Pairing of 52 active electrons in shells of a spherical metal cluster: quasi-spin bounds

Above 13 frozen levels, the model keeps four levels (1j, 2g, 3d, 4s) at ε = 0, 0.1, 1.6, 2.2 (in model units), with room for 15, 9, 5, 1 time-reversed pairs. Of the 52 electrons, one in 1j and one in 3d stay unpaired (seniority 2), and their fixed energy 1.6 is left out. With p_j pairs in level j, and S₊ = Σ S_j₊ creating a pair in any state,
H = 0.2 p₂ + 3.2 p₃ + 4.4 p₄ − G S₊S₋, G = 0.08.
Bound the lowest energy E in this sector.

Bounds are rounded outwards (lower ones down, upper ones up), and the terms that go into them to the safe side. Gaps come from the printed numbers, unless stated otherwise.

Blocking leaves Ω = 14, 9, 4, 1 places for 25 pairs. The levels are quasi-spins 7, 9/2, 2, 1/2, with S_j₊S_j₋ = p_j(Ω_j − p_j + 1). The Fermi sea p = (14, 9, 2, 0) gives E ≤ 8.2 − 0.08·(14·1 + 9·1 + 2·3) = 5.88. The total quasi-spin is ≤ 14, so its Casimir gives S₊S₋ ≤ 25·4 = 100 and E ≥ 8.2 − 0.08·100 = 0.2. The state φ that attains 100 fills each level to 25/28, and has energy (25/28)·19 − 8 ≤ 8.965.

Pair vibrations (RPA). Close the lowest three levels, with 27 pairs and energy 14.6. Let b = S_j₋/√Ω_j above and S_j₊/√Ω_j below. Then b†b is at most the number of excitations and [b, b†] ≤ 1, so Bogoliubov's sum of squares for true bosons, if stable, still bounds H from below. Give the bosons the coupling 0.072, and bound the other 0.008 of G by the Casimir. The modes solve
14/z + 9/(z − 0.2) + 4/(z − 3.2) + 1/(4.4 − z) = 1/0.072.
At z = 3.8756 the left side is at most 3.6124 + 2.4486 + 5.9207 + 1.9070 < 1/0.072, so this chemical potential is stable, and the roots below that are ≤ 0.1154, 1.5286 and 3.8756. Their shifts from the closed levels give the zero-point energy, and the two missing pairs count at the chemical potential, so E ≥ 14.6 − 2·3.8756 − (0.1154 − 0) − (1.5286 − 0.2) − (3.8756 − 3.2) − 0.008·100 ≥ 3.929.

Cauchy–Schwarz. Here the hole ordering S₊S₋ = S₋S₊ + 22 does better. With weights w = 0.305, 0.207, 0.337, 0.151 of sum 1, S₋S₊ ≤ Σ S_j₋S_j₊/w_j, so H ≥ Σ f_j(p_j) − 1.76 with convex f_j:
f₁ = −(0.08/0.305)(p + 1)(14 − p), increments −3.148, −2.623, −2.098, −1.574, …, 3.672
f₂ = 0.2 p − (0.08/0.207)(p + 1)(9 − p), increments −2.505, −1.732, −0.959, −0.186, …, 3.678
f₃ = 3.2 p − (0.08/0.337)(p + 1)(4 − p), increments 2.725, 3.200, 3.675, 4.150
f₄ = 4.4 p − (0.08/0.151)(p + 1)(1 − p), increments 4.930
The 25 smallest increments end at 3.675 (next: 3.678) and give p = (14, 8, 3, 0), so E ≥ 0 − 1.8783 + 8.6504 − 0.5299 − 1.76 ≥ 4.482.

Two-level pieces. Write H as a sum of three pieces, each with one step of the spectrum and a share of G, so that E is at least the sum of their minima. With q pairs above level k, a piece is tridiagonal in q, for two quasi-spins that Perron–Frobenius makes maximal.
k | piece | quasi-spins | q | lowest ≥
1 | 0.2 q − 0.0008 S₊S₋ | 7, 7 | 11 to 14 | 2.1519
2 | 3 q − 0.0784 S₊S₋ | 23/2, 5/2 | 2 to 5 | 2.7149
3 | 1.2 q − 0.0008 S₊S₋ | 27/2, 1/2 | 0 to 1 | −0.0601
Piece 1 has diagonal (2.1536, 2.3504, 2.5504, 2.7536) and off-diagonal −0.0008·(√504, 26, √504). Shifted by −2.1519, its pivots are 0.00170, 0.00876, 0.349, 0.60 > 0.
Piece 2 has diagonal (3.5696, 4.8448, 6.4336, 8.336) and off-diagonal −0.0784·(√207, √352, √315). Shifted by −2.7149, its pivots are 0.855, 0.641, 0.345, 0.0050 > 0.
Piece 3 has diagonal (−0.06, 1.1224) and off-diagonal −0.0008·(√75). Shifted by 0.0601, its pivots are 0.000100, 0.70 > 0.
Summing all three, E ≥ 4.806.

Barta. No off-diagonal element of H is positive, so E is at least the least local energy Hψ/ψ of any ψ > 0. With the amplitude Π x_j^p_j on each placement of the 25 pairs, Hψ/ψ = Σ 2ε_j p_j − G[25 + (Σ p_j/x_j)(Σ (Ω_j − p_j) x_j)]. For x = 1, 0.95, 0.19, 0.11, the five lowest of the 16 fillings p and the highest are
(11, 9, 4, 1): 19 − 0.08·(25 + 50.6173·3) ≥ 4.851
(12, 8, 4, 1): 18.8 − 0.08·(25 + 50.5646·2.95) ≥ 4.866
(14, 9, 2, 0): 8.2 − 0.08·(25 + 34·0.49) ≥ 4.867
(13, 7, 4, 1): 18.6 − 0.08·(25 + 50.512·2.9) ≥ 4.881
(14, 6, 4, 1): 18.4 − 0.08·(25 + 50.4594·2.85) ≥ 4.895
(13, 9, 2, 1): 12.6 − 0.08·(25 + 42.091·1.38) ≥ 5.953
So E ≥ 4.851.

The projected BCS state (S₁₊ + 0.95 S₂₊ + 0.16 S₃₊ + 0.056 S₄₊)²⁵|blocked⟩/25! has a squared norm of about 0.00252, the t²⁵ coefficient of (1 + t)¹⁴ (1 + 0.9025 t)⁹ (1 + 0.0256 t)⁴ (1 + 0.003136 t). It has ⟨p⟩ ≈ 13.8, 8.85, 2.25, 0.107 and, from unrounded values, Σ 2ε_j⟨p_j⟩ ≤ 9.44205 and ⟨S₊S₋⟩ ≥ 53.19959, so E ≤ 9.44205 − 0.08·53.19959 ≤ 5.1861. Barta's least and greatest local energies Hψ/ψ for a converged ψ > 0 (16 components, 10 ms) give 5.1731 ≤ E ≤ 5.1732, with ⟨p⟩ ≈ 13.8, 8.85, 2.25, 0.104. That upper bound is a gain of 0.7068 on the sea, of which this projected state misses 1.8%.

The column G = 0.08 gives the gap from each lower bound above to 5.1732, as a share of that gain. The other two use their own gains, and retuned, unrounded bounds.
method | G = 0.02 | G = 0.08 | G = 0.32 | time
Casimir | 5479% | 704% | 55% | <1 ms
bosons | 250% | 176% | 14% | 90 ms
Cauchy–Schwarz | 443% | 98% | 13% | 50 ms
two-level pieces | 184% | 52% | 1.6% | 60 ms
Barta | 139% | 46% | 0.57% | 30 ms